Bounds from concavity in the Kondo lattice model on a two-dimensional net with triangles and two sites per cell at n = 3/2

Spin-½ electrons move on an infinite two-dimensional lattice with sites A and B in each cell. Each site i also has a localized spin ½, labelled i′. Each cell's bonds, with the far end's cell offset in brackets, are of two types:
  α: A–B, B–A(1,0), B–A(0,1), B–A(1,1)
  β: A–A(1,0)
Coordination numbers are 6 for A, and 4 for B.

  H = −Σ_bonds t T_ij + Σ_sites J_K S_i·S_i′,

with T_ij = Σ_σ (c†_iσ c_jσ + h.c.), n_i = n_i↑ + n_i↓ and S_i the spin at i. Here t = 1 and J_K = 1.5. There are n = 3/2 electrons per site, or 3 per cell, and e is the ground-state energy per site. What do energy bounds at other values of J_K prove about w = ⟨∂H/∂J_K⟩ per site, in any ground state at J_K = 1.5?

Bounds on e and w are rounded outwards (lower ones down, upper ones up). Gaps come from the printed numbers.

Here w = 0.5⟨S_i·S_i′ on A⟩ + 0.5⟨S_i·S_i′ on B⟩, averaged over equivalent terms. The ground state at J_K = 1.5 is a trial state at any other J_K, so e(J_K) ≤ e(1.5) + (J_K − 1.5)w. A lower bound at a larger J_K therefore limits w from below, and one at a smaller J_K from above.

Lower bounds come from Anderson's argument. In a symmetry-averaged state equivalent terms have equal means, so one cell of H − μ Σ n_i has the same mean as any cluster operator h with the same total coefficient for each type of term. That mean is at least the lowest level of h over all particle numbers. The coefficients are optimized on the sites A00 B00 A10, and then on A00 B00 A01 A10 A11, in 0.6 s a point. Sites are named by position, so B10 is site B of cell (1,0). Upper bounds are from mean-field states or strips in matrix-product states of bond dimension up to 64. The gap between the two is given relative to the energy that the upper bound gains over uncorrelated sites, filled at random so as to minimize just the on-site terms.

At J_K = 1.5, with sites numbered from 1 as listed, the coefficients on three sites, at μ = 3.03, round to
  h = −4(T_12 + T_23)/2 − T_13 + 1.5(S_1·S_1′ + S_3·S_3′)/2 + 1.5 S_2·S_2′ − 3.03(n_1 + n_3)/2 − 3.03 n_2.
With 0, 1, 2, … electrons the lowest levels are about 0.00, −6.30, −11.31, −12.34, −12.814, −12.812, −12.12. The proved minimum gives e ≥ [−12.8138 + 3.03 × 3]/2 ≥ −1.862.

At J_K = 3, the coefficients on three sites, at μ = 3.85, round to
  h = −4(T_12 + T_23)/2 − T_13 + 3(S_1·S_1′ + S_3·S_3′)/2 + 3 S_2·S_2′ − 3.85(n_1 + n_3)/2 − 3.85 n_2.
The levels are about 0.00, −7.79, −12.93, −15.11, −16.215, −16.215, −15.40. The proved minimum gives e ≥ [−16.2151 + 3.85 × 3]/2 ≥ −2.333.

The table's other lower bounds, including all those on 5 sites, come from separate certificates that are not shown. Unless stated otherwise, what follows uses the better lower bound in each row.
J_K | lower bound, 3 sites | lower bound, 5 sites | upper bound | uncorrelated sites | gap
0 | −1.562 | −1.553 | – | – | –
0.375 | −1.610 | −1.557 | – | – | –
0.75 | −1.673 | −1.574 | −1.258 | −0.281 | 32%
1.125 | −1.758 | −1.629 | – | – | –
1.5 | −1.862 | −1.727 | −1.301 | −0.563 | 58%
2.25 | −2.091 | −1.952 | – | – | –
3 | −2.333 | −2.192 | −1.729 | −1.125 | 77%
4.5 | −2.836 | −2.692 | – | – | –
6 | −3.355 | −3.209 | – | – | –

The chords from J_K = 1.5 are:
  to 0: w ≤ (−1.301 + 1.553)/1.5 ≤ 0.168
  to 0.375: w ≤ (−1.301 + 1.557)/1.125 ≤ 0.228
  to 0.75: w ≤ (−1.301 + 1.574)/0.75 ≤ 0.364
  to 1.125: w ≤ (−1.301 + 1.629)/0.375 ≤ 0.875
  to 2.25: w ≥ (−1.952 + 1.301)/0.75 ≥ −0.868
  to 3: w ≥ (−2.192 + 1.301)/1.5 ≥ −0.594
  to 4.5: w ≥ (−2.692 + 1.301)/3 ≥ −0.464
  to 6: w ≥ (−3.209 + 1.301)/4.5 ≥ −0.424
So −0.424 ≤ w ≤ 0.168, from J_K = 6 and 0. The trial state has −0.066 (uncertified). With three sites the range is −0.457 to 0.174. The short chord to 2.25 is not the best, and over so small a step the gap 0.426 amounts to 0.57 in w.

At J_K = 0.75 the best chords go to 6 and 0: w ≥ (−3.209 + 1.258)/5.25 ≥ −0.372 and w ≤ (−1.258 + 1.553)/0.75 ≤ 0.394, against −0.048 in the trial state.
At J_K = 3 the best chords go to 6 and 0.75: w ≥ (−3.209 + 1.729)/3 ≥ −0.494 and w ≤ (−1.729 + 1.574)/2.25 ≤ −0.068, against −0.329 in the trial state.
These two ranges overlap, so they do not prove that w changes at all. Concavity also fills in the table: e(1.875) is at least the average of −1.727 and −1.952, so at least −1.840, and at most −1.301 + 0.375 × (0.168) ≤ −1.238.